Exactly solvable pieces for the SU(3) Heisenberg model on the bilayer Shastry–Sutherland lattice, J = (1, 1, 1)

SU(3) spins, each with three colours, sit on the infinite bilayer Shastry–Sutherland lattice. Its 2D cell has eight sites (A1 to A8), and A2(0,1) is A2 shifted by (0,1) cells. Each cell's 24 bonds form three symmetry classes:
class 1, J₁ = 1: A1–A2, A1–A2(0,1), A1–A3, A1–A3(−1,0), A2–A4, A2–A4(−1,0), A3–A4, A3–A4(0,1), A5–A6, A5–A6(1,0), A5–A8, A5–A8(0,−1), A6–A7, A6–A7(0,−1), A7–A8, A7–A8(−1,0) (in a layer, making separate nets)
class 2, J₂ = 1: A1–A4(−1,1), A2–A3, A5–A7(1,−1), A6–A8 (in a layer, making dimers)
class 3, J₃ = 1: A1–A7, A2–A6, A3–A8, A4–A5 (rungs, making dimers)
H = Σ J Pᵢⱼ counts each bond once, and Pᵢⱼ swaps two sites' colours. Bound the ground-state energy per site, e.

Decimal bounds are rounded outwards (lower ones down, upper ones up). Gaps and percentages come from the printed numbers.

Let pₖ be the mean of ⟨P⟩ over class k. The classes have 2, 1/2 and 1/2 bonds per site, so e = 2p₁ + (1/2)p₂ + (1/2)p₃. An operator inequality on a small piece, averaged over its symmetry copies, constrains p₁, p₂ and p₃ in any state. Minimizing e under such constraints gives a lower bound. A piece's sites are numbered as listed. The sum C of all swaps within a set equals Σ (column − row) over the boxes of its Young diagram, which has at most three rows, and subsets' diagrams combine by the Littlewood–Richardson rule. Diagrams are given by row lengths, in the order of the C terms.

Single bonds allow −1 ≤ p₁, p₂, p₃ ≤ 1, so e ≥ −3, with the optimum p = (−1, −1, −1).

Stars.
(a) On the six-arm star {A1, A2, A3, A7, A2(0,1), A3(−1,0), A4(−1,1)}, P₁₂+P₁₃+P₁₄+P₁₅+P₁₆+P₁₇ = C(1…7) − C(2…7) has minimum −2, at [3,3,1] [3,3] (C = 1, 3), [4,2,1] [4,2] (C = 3, 5) and [5,1,1] [5,1] (C = 7, 9), and next −1. Its bonds 1–2, 1–3, 1–5, 1–6 (class 1), 1–7 (class 2) and 1–4 (class 3) give 4p₁ + p₂ + p₃ ≥ −2, which the last optimum's −6 violates.
By (a), e = (1/2)(4p₁ + p₂ + p₃) ≥ −1, now at p = (−1/2, 0, 0).

Simplices gain nothing, as p = (−1/2, 0, 0) still satisfies the one inequality kept for these pieces: 2p₁ + p₂ ≥ −3, from equal weights on the triangle {A1, A2, A3}.

Complete multipartite pieces.
(b) On the square {A1, A4, A2, A3} (opposite corners first), P₁₃+P₁₄+P₂₃+P₂₄ = C(1…4) − C(3,4) − C(1,2) has minimum −2, at [2,1,1] [2] [1,1] (C = −2, 1, −1) and [2,2] [2] [2] (C = 0, 1, 1), up to swapping like groups of sites, and next 0, for example at [2,1,1] [1,1] [1,1] (C = −2, −1, −1). Its four bonds of class 1 give 4p₁ ≥ −2, which the last optimum's −2 just meets.
They gain nothing, as p = (−1/2, 0, 0) still satisfies all 3 inequalities kept for these pieces. The others are 2p₁ + 2p₃ ≥ −2, from equal weights on the square {A1, A6, A2, A7} (opposite corners first); and 2p₂ + 2p₃ ≥ −2, from equal weights on the square {A1, A5(−1,1), A7, A4(−1,1)} (opposite corners first).

Pieces with weighted inner bonds.
(c) On the 7-site piece {A1, A2, A3, A7, A4(−1,1), A2(0,1), A3(−1,0)}, P₁₂+P₁₃+P₁₄+P₁₅+P₁₆+P₁₇+P₅₆+P₅₇ = C(1…7) − C(2…7) + C(5…7) − C(6,7) has minimum −3, at [3,2,2] [3,2,1] [1³] [1,1] (C = −1, 0, −3, −1), [3,3,1] [3,3] [2,1] [2] (C = 1, 3, 0, 1), [4,2,1] [4,2] [2,1] [2] (C = 3, 5, 0, 1) and others, and next −2. Its bonds 1–2, 1–3, 1–6, 1–7, 5–6, 5–7 (class 1), 1–5 (class 2) and 1–4 (class 3) give 6p₁ + p₂ + p₃ ≥ −3, which the last optimum's −3 just meets.
They gain nothing, as p = (−1/2, 0, 0) still satisfies all 41 inequalities kept for these pieces. The others aren't listed here.

Trial states give upper bounds.
A group of n sites, antisymmetrized in n colours, has P = −1 inside. Between groups of n and m sites with s colours in common, ⟨P⟩ = s/(nm).
Colour {A1, A3(−1,0), A4(−1,1)} with 1,2,3, {A2, A6} with 1,2 and {A5, A8(0,−1), A7(1,−1)} with 1,2,3, and repeat in every cell. Then p₁ = (4 × (−1) + 12 × 1/3)/16 = 0, p₂ = (2 × (−1) + 2 × 1/3)/4 = −1/3 and p₃ = (−1 + 3 × 1/3)/4 = 0, so e ≤ −1/6 < −0.1666.
Random colours have e = 1, and the trial state gains 7/6 on that.

Each row keeps the pieces above it, except in the last column. Gaps run from the exact fractions above to the −1/6 of the trial state, relative to that gain.
pieces added | inequalities kept for these pieces (the strongest for each left side) | e ≥ | gap | e ≥ from these and single bonds
single bonds | 6 | −3.0000 | 243% | −3.0000
stars | 13 | −1.0000 | 71% | −1.0000
simplices | 1 | −1.0000 | 71% | −3.0000
complete multipartite pieces | 3 | −1.0000 | 71% | −1.5000
pieces with weighted inner bonds | 41 | −1.0000 | 71% | −1.3334
The last column also rests on:
  for complete multipartite pieces, e = (1/2)(4p₁) + (1/4)(2p₂ + 2p₃) ≥ −1 − 1/2 = −3/2
  for pieces with weighted inner bonds, e = (1/6)p₂ + (1/6)p₃ + (1/3)(6p₁ + p₂ + p₃) ≥ −1/6 − 1/6 − 1 = −4/3
Of the inequalities kept in all rows together, 52 aren't printed above, as no bound in the table needs them.

So −1.0000 ≤ e ≤ −0.1666. With e ≤ −1/6, single bonds and the lettered inequalities force −0.500 ≤ p₁ ≤ 0.417.

With unweighted pieces alone, the bound depends on the number of colours as follows:
colours | inequalities that decide | e ≥
2 | 4p₁ + p₂ + p₃ ≥ −1 (six-arm star) | −1/2
3 | 4p₁ + p₂ + p₃ ≥ −2 (six-arm star) | −1
4 | 4p₁ + p₂ + p₃ ≥ −3 (six-arm star) | −3/2
5 | 4p₁ + p₂ + p₃ ≥ −4 (six-arm star) | −2
6 | 4p₁ + p₂ + p₃ ≥ −5 (six-arm star) | −5/2
8 | p₁ ≥ −1 (bond); p₂ ≥ −1 (bond); p₃ ≥ −1 (bond) | −3